Critical couplings of the Gaussian well, from Birman–Schwinger traces

In the continuum in three dimensions, H = −∇² − g v(r) (ħ = 1, mass ½), with v(r) = e^(−r²). Bound states with ℓ = 0 appear at couplings g₁ < g₂ < …. Bound the first two from the sums Tₙ = Σⱼ gⱼ⁻ⁿ, then repeat for ℓ = 1 and for ℓ = 2.

Bounds are rounded outwards (lower ones down, upper ones up). Percentages come from the printed numbers.

At zero energy the radial function is f, with f″ + 2f′/r = −g v f and f(0) = 1. It decays when the Jost function D(g) = f(∞) vanishes. Expanding f = Σ(−g)ⁿfₙ gives f₀ = 1 and fₙ₊₁(r) = ∫₀^r s v(s) [1 − s/r] fₙ(s) ds, and these nested integrals were enclosed with piecewise Taylor polynomials in 0.2 s. With D = Σ(−g)ⁿdₙ:

d₁ = ∫ r v dr = 1/2 = 0.5
d₂ ≈ 0.05365046, d₃ ≈ 0.002461618, d₄ ≈ 0.00006248778, d₅ ≈ 1.006180×10⁻⁶

Decimals are shown rounded, and later steps use unrounded values. D is the determinant Π(1 − g/gⱼ) of a positive kernel, so T₁ = d₁, T₂ = d₁T₁ − 2d₂, and so on by Newton's identities:

T₂ ≈ 0.2500000 − 0.1073009 ≈ 0.1426991
T₃ ≈ 0.071349541 − 0.026825230 + 0.007384854 ≈ 0.05190917
T₄ ≈ 0.02595458 − 0.007655871 + 0.001230809 − 0.0002499511 ≈ 0.01927957
T₅ ≈ 0.007179892

Positivity means Tₙ^(−1/n) < g₁ < Tₙ₋₁/Tₙ. By Bonferroni's inequalities, the first zero of D cut off at order n is a lower bound for odd n and an upper one for even n. A validated node count gives 2.6840046 < g₁ < 2.6840047, and brackets give each printed bound's relative error, from the middle of that interval.

n | Tₙ^(−1/n) | Tₙ₋₁/Tₙ | zero at order n
1 | 2.00 (25%) | none | 2.00 (25%)
2 | 2.647 (1.4%) | 3.51 (31%) | 2.91 (8.4%)
3 | 2.6807 (0.12%) | 2.750 (2.5%) | 2.672 (0.45%)
4 | 2.68364 (0.014%) | 2.6925 (0.32%) | 2.68453 (0.020%)
5 | 2.683962 (0.0016%) | 2.6853 (0.048%) | 2.683988 (0.00062%)

Four traces also define a 2×2 Ritz problem, (T₁ − gT₂)(T₃ − gT₄) = (T₂ − gT₃)², or g² − 39.43088g + 98.76387 = 0. Its roots G₁ ≈ 2.6880 and G₂ ≈ 36.743 give g₁ ≤ 2.6880, 2.1 times closer than T₃/T₄, and g₂ ≤ 36.8. Taking G₂⁻⁴ ≈ 5.49×10⁻⁷ out of T₄ raises that trace's bound from 2.683648 to g₁ ≥ 2.683667, which removes 5.3% of its error. Taking G₁⁻² ≈ 0.13840 out of T₂ gives g₂ ≥ 15.2, which is 15% below the node count's g₂ ≈ 17.796.

For ℓ = 1, the kernel is [1 − (s/r)³]/3:
d₁ = ∫ r v dr/3 = 1/6 ≈ 0.1666667
d₂ ≈ 0.009894291, d₃ ≈ 0.0003029940, d₄ ≈ 5.665320×10⁻⁶
T₂ ≈ 0.027777778 − 0.019788583 ≈ 0.007989195
T₃ ≈ 0.0013315325 − 0.0016490486 + 0.0009089821 ≈ 0.0005914660
T₄ ≈ 0.00009857767 − 0.00007904742 + 0.00005049900 − 0.00002266128 ≈ 0.00004736797
Then g² − 110.8159g + 1215.054 = 0, so 12.054 ≤ g₁ ≤ 12.34 and, from T₂, 26.5 ≤ g₂ ≤ 98.5.

For ℓ = 2, the kernel is [1 − (s/r)⁵]/5:
d₁ = ∫ r v dr/5 = 0.1
d₂ ≈ 0.004063425, d₃ ≈ 0.00009233606, d₄ ≈ 1.352101×10⁻⁶
T₂ ≈ 0.01000000 − 0.008126850 ≈ 0.001873150
T₃ ≈ 0.00018731497 − 0.00040634252 + 0.00027700819 ≈ 0.00005798064
T₄ ≈ 5.7980639×10⁻⁶ − 7.6114035×10⁻⁶ + 9.2336063×10⁻⁶ − 5.4084035×10⁻⁶ ≈ 2.011863×10⁻⁶
Then g² − 227.5998g + 5628.231 = 0, so 26.55 ≤ g₁ ≤ 28.3 and, from T₃, 41.9 ≤ g₂ ≤ 200.

In these two cases node counts give g₁ ≈ 12.099 and 26.901, and g₂ ≈ 35.090 and 57.676, so g₂/g₁ goes from 6.63 to 2.90 and 2.14. Bargmann's 1/T₁ now falls short of g₁ by 50% and 63%, and T₂^(−1/2) by 7.5% and 14%. These intervals don't order the second ℓ = 0 level and the first ℓ = 2 level, which the node count puts at g ≈ 17.796 and 26.901.